Quantum free energy of a tilted double well at T = 2

With ħ and Boltzmann's constant 1, H = p²/2 + V on the whole line, and V = (1/2)x⁴ − 2x² + x. Bound F = −T ln Z, where Z = tr e^(−H/T).

Bounds are rounded outwards (lower ones down, upper ones up), and the gaps between them come from the printed numbers, unless stated otherwise.

Take a Gaussian state centred at −7/6 with variances 1/3 in x and 7/3 in p. By Wick, ⟨x⁴⟩ = 6361/1296 and ⟨x²⟩ = 61/36, so ⟨H⟩ = 7/6 + 6361/2592 − 61/18 − 7/6 = −2423/2592. The variances' product is (n + ½)² = 7/9, and that Bose occupation n gives the entropy S = (n + 1)ln(n + 1) − n ln n ≈ 0.81463. Any state has ⟨H⟩ − TS ≥ F (Gibbs–Bogoliubov), so F ≤ −2.5640.

Oscillator states |n⟩ of frequency 5/2 about −7/6 have ⟨H⟩ ≈ 0.12n² + 2.2033n − 1.8609, whose lowest values are −1.861, 0.462, 3.026, 5.829, 8.872. By Peierls's inequality their Boltzmann factors sum to at most Z, so all those with n ≤ 39 together give F ≤ −2.5720.

From below, V = (1/2)x² + x − 25/8 + P with P = (1/2)(x² − 5/2)² ≥ 0. Dropping P lowers every level, and leaves a harmonic well with floor −29/8 at −1 and ω² = 1. The floor plus T ln(2 sinh(ω/2T)), about −3.625000 − 1.365504, gives F ≥ −4.9906.

Golden–Thompson, tr e^(A+B) ≤ tr e^A e^B, puts F above its classical value: Z ≤ √(T/2π) ∫e^(−V/T). The first factor is 0.56419, and interval arithmetic puts the integral at most 9.255, so F ≥ −3.3056. Keeping ω²(x + 2/3)²/2 with the kinetic energy, for ω = 4/3, Mehler's kernel gives Z ≤ √(ω/(2π sinh(ω/T))) ∫exp((κ(x + 2/3)² − V)/T) with κ = ω²/2 − Tω tanh(ω/2T) ≈ 0.03152. The first factor is 0.54397, and with κ unrounded the integral is at most 9.445, so F ≥ −3.2733.

Jensen's inequality for paths about their centroid (Feynman–Hibbs) smears V with variance 1/(12T) = 1/24 into (1/2)x⁴ − (15/8)x² + x − 31/384. The same formula then bounds Z from below, with an integral of at least 8.6174, so F ≤ −3.1628. Binding paths to their centroid with frequency ω = 3 (Feynman–Kleinert) cuts the variance to v = (T/ω²)(u coth u − 1) ≈ 0.04018342, where u = ω/2T, and adds T ln(sinh u/u) − ω²v/2 ≈ 0.003279. The potential is then about 0.5x⁴ − 1.879x² + x − 0.07467. Unrounded, it gives an integral of at least 8.6246, so F ≤ −3.1645.

Another split, picked for its gap in a larger basis, is V = 4x² + x − 18 + P with P = (1/2)(x² − 6)². Now keep P, and let Π project on the harmonic well's lowest states. The levels of ΠHΠ bound F from above. Replacing P by the smaller PΠ(ΠPΠ)⁻¹ΠP (Bazley–Fox) bounds it from below, and changes only finitely many harmonic levels, so the rest sum exactly. Gaps are relative to the estimated mean energy above V's minimum, Δ ≈ 2.85.
states | F ≥ | F ≤ | gap/Δ | time
2 | −11.641 | −0.809 | 380% | <0.01 s
4 | −6.621 | −2.160 | 157% | <0.01 s
6 | −3.737 | −2.871 | 30% | <0.01 s
8 | −3.208 | −3.119 | 3.1% | <0.01 s
12 | −3.1674 | −3.1659 | 0.053% | <0.01 s
16 | −3.167066 | −3.167027 | 0.0014% | <0.01 s
24 | −3.1670583 | −3.1670582 | 3.5×10⁻⁶% | <0.01 s
With 8 states the first levels lie in [−2.004, −1.993], [0.073, 0.083], [0.72, 0.86], [2.31, 2.41], [3.52, 4.70]. With the first split, 12 states would leave an unrounded gap of 1.7% of Δ. That split's harmonic bound beats the first row's lower bound.

These are the bounds on F over a range of temperatures, with each simple method's parameters chosen anew.
T | harmonic: F ≥ | classical: F ≥ | Mehler: F ≥ | 24 states | Gaussian: F ≤ | Peierls: F ≤ | Hibbs: F ≤ | Kleinert: F ≤
8 | −18.442 | −14.768 | −14.748 | [−14.726, −14.718] | −13.628 | −14.087 | −14.721 | −14.721
4 | −8.834 | −6.412 | −6.387 | [−6.339, −6.338] | −5.496 | −5.793 | −6.337 | −6.337
2 | −4.991 | −3.306 | −3.274 | [−3.168, −3.167] | −2.564 | −2.572 | −3.162 | −3.164
1 | −3.574 | −2.480 | −2.419 | [−2.185, −2.184] | −2.026 | −2.026 | −2.158 | −2.174
1/2 | −3.150 | −2.571 | −2.426 | [−2.010, −2.009] | −1.968 | −1.967 | −1.875 | −1.987